A ground-state mean from energy bounds: the transverse-field Ising model on an open chain of four sites

Each site has a spin ½ with Pauli matrices X, Y, Z, and a string is a product of these. Enclose ⟨O⟩ in any ground state, for
  (a) H = −Z₁Z₂ + Z₂Z₃ − Z₃Z₄ − X₁ − 2X₂ − 2X₃ − X₄
    O = Z₁Z₂ − Z₂Z₃ + Z₃Z₄
  (b) H = Z₁Z₂ + Z₂Z₃ + Z₃Z₄ − 5X₁ − 5X₂ − 5X₃ − 5X₄
    O = X₄
  (c) H = −Z₁Z₂ − Z₂Z₃ − Z₃Z₄ − 5X₁ − 5X₂ − 5X₃ − 5X₄
    O = Z₁Z₂ + Z₂Z₃ + Z₃Z₄

Bounds are rounded outwards (lower ones down, upper ones up). Percentages come from the rounded numbers as printed.

(a) For an upper bound, start from the state with X₁ = X₂ = X₃ = X₄ = 1. With c = cos θ and s = sin θ, U = exp(iθG/2) has U†PU = cP + i·sPG if P anticommutes with G. Apply U in turn for
  G = Z₃Y₄, c₁ = 24/25, s₁ = 7/25
  G = Z₁Y₂, c₂ = 24/25, s₂ = 7/25
  G = Y₂Z₃, c₃ = 40/41, s₃ = −9/41
Only products of the fixed strings have nonzero means in the starting state, so ⟨Z₁Z₂⟩ = s₂c₃ = 56/205, ⟨Z₂Z₃⟩ = c₂s₃ = −216/1025, ⟨Z₃Z₄⟩ = s₁ = 7/25, ⟨X₁⟩ = c₂ = 24/25, ⟨X₂⟩ = c₂c₃ = 192/205, ⟨X₃⟩ = c₁c₃ = 192/205, ⟨X₄⟩ = c₁ = 24/25. This gives ⟨H⟩ = −56/205 − 216/1025 − 7/25 − 24/25 − 2·(192/205) − 2·(192/205) − 24/25 = −6591/1025 ≤ −6.4302.

If K = H + λO has ⟨K⟩ ≥ L in every state, then in a ground state λ⟨O⟩ is at least L minus the trial energy.

For λ = 1/2, K = −(1/2)Z₁Z₂ + (1/2)Z₂Z₃ − (1/2)Z₃Z₄ − X₁ − 2X₂ − 2X₃ − X₄. On any set of mutually anticommuting strings P, Σ⟨P⟩² ≤ 1, because the operator Σ⟨P⟩P has the mean Σ⟨P⟩² and squares to that same number. These inequalities can be added with weights. The weighted sets
  1 × {Z₁Z₂, X₁}
  1 × {Z₁Z₂, X₂}
  1 × {Z₂Z₃, X₂}
  1 × {Z₂Z₃, X₃}
  1 × {Z₃Z₄, X₃}
  1 × {Z₃Z₄, X₄}
add up to 2⟨Z₁Z₂⟩² + 2⟨Z₂Z₃⟩² + 2⟨Z₃Z₄⟩² + ⟨X₁⟩² + 2⟨X₂⟩² + 2⟨X₃⟩² + ⟨X₄⟩² ≤ 6. By Cauchy–Schwarz, with each squared coupling divided by its coefficient in that sum,
  ⟨K⟩² ≤ 6·((1/4)/2 + (1/4)/2 + (1/4)/2 + 1 + 4/2 + 4/2 + 1) = 153/4,
so ⟨O⟩ ≥ (−√(153/4) + 6.4302)/(1/2) ≥ 0.491.

For λ = −1, K = −2Z₁Z₂ + 2Z₂Z₃ − 2Z₃Z₄ − X₁ − 2X₂ − 2X₃ − X₄. The weighted sets
  1 × {Z₁Z₂, X₁}
  1 × {Z₁Z₂, X₂}
  1 × {Z₂Z₃, X₂}
  1 × {Z₂Z₃, X₃}
  1 × {Z₃Z₄, X₃}
  1 × {Z₃Z₄, X₄}
add up to 2⟨Z₁Z₂⟩² + 2⟨Z₂Z₃⟩² + 2⟨Z₃Z₄⟩² + ⟨X₁⟩² + 2⟨X₂⟩² + 2⟨X₃⟩² + ⟨X₄⟩² ≤ 6. By Cauchy–Schwarz,
  ⟨K⟩² ≤ 6·(4/2 + 4/2 + 4/2 + 1 + 4/2 + 4/2 + 1) = 72,
so ⟨O⟩ ≤ (√72 − 6.4302) ≤ 2.056.

Hence 0.491 ≤ ⟨O⟩ ≤ 2.056, which is 26% of [−3, 3]. Numerically (uncertified) ⟨O⟩ ≈ 0.940.

(b) For an upper bound, take these blocks side by side (unnormalized, with Z = 1 on ↑):
  5|↑↑↑⟩ + 5|↑↑↓⟩ + 6|↑↓↑⟩ + 5|↑↓↓⟩ + 5|↓↑↑⟩ + 6|↓↑↓⟩ + 5|↓↓↑⟩ + 5|↓↓↓⟩ on sites 1, 2 and 3, with ⟨X₁⟩ = ⟨X₂⟩ = ⟨X₃⟩ = 110/111, ⟨Z₃⟩ = 0, ⟨Z₁Z₂⟩ = ⟨Z₂Z₃⟩ = −11/111
  |↑⟩ + |↓⟩ on site 4, with ⟨X₄⟩ = 1, ⟨Z₄⟩ = 0
A term's mean is the product of its parts' means in the blocks. This gives ⟨H⟩ = −11/111 − 11/111 − 5·(110/111) − 5·(110/111) − 5·(110/111) − 5 = −2227/111 ≤ −20.0630.

For λ = 4, K = Z₁Z₂ + Z₂Z₃ + Z₃Z₄ − 5X₁ − 5X₂ − 5X₃ − X₄. The weighted sets
  5 × {Z₁Z₂, X₁}
  5 × {Z₂Z₃, X₂}
  1 × {Z₂Z₃, X₃}
  4 × {Z₃Z₄, X₃}
  1 × {Z₃Z₄, X₄}
add up to 5⟨Z₁Z₂⟩² + 6⟨Z₂Z₃⟩² + 5⟨Z₃Z₄⟩² + 5⟨X₁⟩² + 5⟨X₂⟩² + 5⟨X₃⟩² + ⟨X₄⟩² ≤ 16. By Cauchy–Schwarz,
  ⟨K⟩² ≤ 16·(1/5 + 1/6 + 1/5 + 25/5 + 25/5 + 25/5 + 1) = 3976/15,
so ⟨O⟩ ≥ (−√(3976/15) + 20.063)/4 ≥ 0.945.

From above we keep the trivial ⟨O⟩ ≤ 1.

Hence 0.945 ≤ ⟨O⟩ ≤ 1.000, which is 2.8% of [−1, 1]. Numerically ⟨O⟩ ≈ 0.995.

(c) For an upper bound, take these blocks side by side:
  6|↑↑↑⟩ + 5|↑↑↓⟩ + 5|↑↓↑⟩ + 5|↑↓↓⟩ + 5|↓↑↑⟩ + 5|↓↑↓⟩ + 5|↓↓↑⟩ + 6|↓↓↓⟩ on sites 1, 2 and 3, with ⟨X₁⟩ = ⟨X₂⟩ = ⟨X₃⟩ = 110/111, ⟨Z₃⟩ = 0, ⟨Z₁Z₂⟩ = ⟨Z₂Z₃⟩ = 11/111
  |↑⟩ + |↓⟩ on site 4, with ⟨X₄⟩ = 1, ⟨Z₄⟩ = 0
This gives ⟨H⟩ = −11/111 − 11/111 − 5·(110/111) − 5·(110/111) − 5·(110/111) − 5 = −2227/111 ≤ −20.0630.

For λ = 1, K = −5X₁ − 5X₂ − 5X₃ − 5X₄. The weighted sets
  1 × {X₁}
  1 × {X₂}
  1 × {X₃}
  1 × {X₄}
add up to ⟨X₁⟩² + ⟨X₂⟩² + ⟨X₃⟩² + ⟨X₄⟩² ≤ 4. By Cauchy–Schwarz,
  ⟨K⟩² ≤ 4·(25 + 25 + 25 + 25) = 400,
so ⟨O⟩ ≥ (−√400 + 20.063) ≥ 0.063.

For λ = −1, K = −2Z₁Z₂ − 2Z₂Z₃ − 2Z₃Z₄ − 5X₁ − 5X₂ − 5X₃ − 5X₄. The weighted sets
  3 × {Z₁Z₂, X₁}
  1 × {Z₁Z₂, X₂}
  2 × {Z₂Z₃, X₂}
  2 × {Z₂Z₃, X₃}
  1 × {Z₃Z₄, X₃}
  3 × {Z₃Z₄, X₄}
add up to 4⟨Z₁Z₂⟩² + 4⟨Z₂Z₃⟩² + 4⟨Z₃Z₄⟩² + 3⟨X₁⟩² + 3⟨X₂⟩² + 3⟨X₃⟩² + 3⟨X₄⟩² ≤ 12. By Cauchy–Schwarz,
  ⟨K⟩² ≤ 12·(4/4 + 4/4 + 4/4 + 25/3 + 25/3 + 25/3 + 25/3) = 436,
so ⟨O⟩ ≤ (√436 − 20.063) ≤ 0.818.

Hence 0.063 ≤ ⟨O⟩ ≤ 0.818, which is 13% of [−3, 3]. Numerically ⟨O⟩ ≈ 0.300.